Ground-state bootstrap of a Kerr oscillator with one- and three-photon driving

A bosonic mode a has, with no cut-off on the number of quanta,
  H = a†²a² − 6a†a − 3(a† + a) − 0.25(a†³ + a³).
Bound its lowest eigenvalue E₀ on both sides.

Bounds, including derived ones, are rounded outwards (lower ones down, upper ones up). Widths and growth factors come from the printed numbers, and keep two significant digits.

Means are taken in a ground state, averaged over complex conjugation, so they are real. The equation of motion is
  [a, H] = 2a†a² − 0.75a†² − 6a − 3
For y(m, n) = ⟨a†ᵐaⁿ⟩, stationarity is the recursion
  2(m − n) y(m + 1, n + 1) + 0.75n y(m + 2, n − 1) − 0.75m y(m − 1, n + 2) + (m − n)(m + n − 7) y(m, n) + 0.75n(n − 1) y(m + 1, n − 2) + 3n y(m, n − 1) − 3m y(m − 1, n) − 0.75m(m − 1) y(m − 2, n + 1) + 0.25n(n − 2)(n − 1) y(m, n − 3) − 0.25m(m − 2)(m − 1) y(m − 3, n) = 0
Some of its first cases, as ⟨[O, H]⟩ = 0, are
  O = a: 2⟨a†a²⟩ − 0.75⟨a²⟩ − 6⟨a⟩ − 3 = 0
  O = a²: 4⟨a†a³⟩ − 1.5⟨a†a²⟩ − 10⟨a²⟩ − 7.5⟨a⟩ = 0
  O = a†a²: 2⟨a†²a³⟩ + 0.75⟨a⁴⟩ − 1.5⟨a†a³⟩ − 4⟨a†a²⟩ + 1.5⟨a²⟩ − 6⟨a†a⟩ = 0
  O = a³: 6⟨a†a⁴⟩ − 2.25⟨a†²a²⟩ − 12⟨a³⟩ − 9⟨a²⟩ − 4.5⟨a†a⟩ − 1.5 = 0
No operator lowers the ground energy, so ⟨O†[H, O]⟩ ≥ 0:
  O = a: −2⟨a†²a²⟩ + 0.75⟨a³⟩ + 6⟨a†a⟩ + 3⟨a⟩ ≥ 0
  O = a†: 2⟨a†²a²⟩ − 0.75⟨a³⟩ − 2⟨a†a⟩ − 3⟨a⟩ − 6 ≥ 0
  O = a†a: 2.25⟨a³⟩ + 3⟨a⟩ ≥ 0
  O = a²: −4⟨a†³a³⟩ + 1.5⟨a†a⁴⟩ + 10⟨a†²a²⟩ + 1.5⟨a³⟩ + 6⟨a†a²⟩ ≥ 0
  O = a†²: 4⟨a†³a³⟩ − 1.5⟨a†a⁴⟩ + 14⟨a†²a²⟩ − 4.5⟨a³⟩ − 6⟨a†a²⟩ − 16⟨a†a⟩ − 12⟨a⟩ − 20 ≥ 0

For a short certificate, H equals −25.25 + v†Gv, where the positive pivots of G's Gaussian elimination show that it is a sum of squares:
  v = (a², a†a, a†², a, a†, 1), G = [0.0442, 0.096, 0, −0.0952, −0.124, −0.17; 0.096, 0.942, −0.096, 0.7174, −0.668, −4.51; 0, −0.096, 0.0138, −0.126, 0.0458, 0.561; −0.0952, 0.7174, −0.126, 1.4198, −0.199, −5.02; −0.124, −0.668, 0.0458, −0.199, 0.603, 2.5964; −0.17, −4.51, 0.561, −5.02, 2.5964, 24.6194], pivots ≈ 0.044, 0.73, 0.0012, 0.030, 0.0020, 0.015
So E₀ ≥ −25.25.

By themselves, squares O†O with O above degree 2 add nothing, since their leading terms can't cancel. They count in the rows that impose both ⟨O†O⟩ ≥ 0 and ⟨O†[H, O]⟩ ≥ 0. The table has the least and greatest ⟨H⟩ that the constraints allow, for all O up to a degree, from exactly checked semidefinite duals. The width between them is relative to 0.971, the best upper bound's gain over the best coherent state, whose energy is about −24.251.

constraints | free moments | lower | upper | width | seconds
squares only | 8 | −25.2237 | none | — | 0.009
both, degree 2 | 8 | −25.2229 | −4.425 | 21 | 0.03
both, degree 3 | 11 | −25.22167 | −24.597 | 0.64 | 0.06
both, degree 4 | 14 | −25.22155174 | −25.22139 | 1.7×10⁻⁴ | 0.09
both, degree 5 | 17 | −25.221551313 | −25.221551311 | 2.1×10⁻⁹ | 0.2

A trial state with 70 oscillator states gives E₀ ≤ −25.221551311. With constraints left out at degree 4, each bound's distance from the opposite end of the best interval, [−25.221551313, −25.221551311], grows by the factor in brackets:

restriction | lower | upper
O above degree 2 only annihilates | −25.22205 (×1200) | −22.845 (×15000)
O above degree 2 has at most one creation operator | −25.221613 (×140) | −24.695 (×3300)
⟨O†[H, O]⟩ ≥ 0 only to degree 3, stationarity kept | −25.22155179 (×1.1) | −25.2204 (×7.1)
⟨O†O⟩ only to degree 3 | −25.221590 (×90) | −25.136 (×530)

With ⟨H⟩ at most the trial state's energy, the constraints bound other means, beside uncertified values.

mean of | certified at degree 4 | an optimum with squares only
a†a | [4.67538, 4.67539] | 4.68
a†²a² | [19.58606, 19.58608] | 19.59
a† + a | [4.26140, 4.26141] | 4.26
a†² + a² | [8.43964, 8.43966] | 8.44

The best coherent state, rounded to a = 2.1, gives E₀ ≤ −24.242. The ratio ⟨a†²a²⟩/⟨a†a⟩² is in [0.8960, 0.8961], so the number distribution is narrower than Poisson's. The variance of a + a† is in [0.6307, 0.6310], below the vacuum's 1.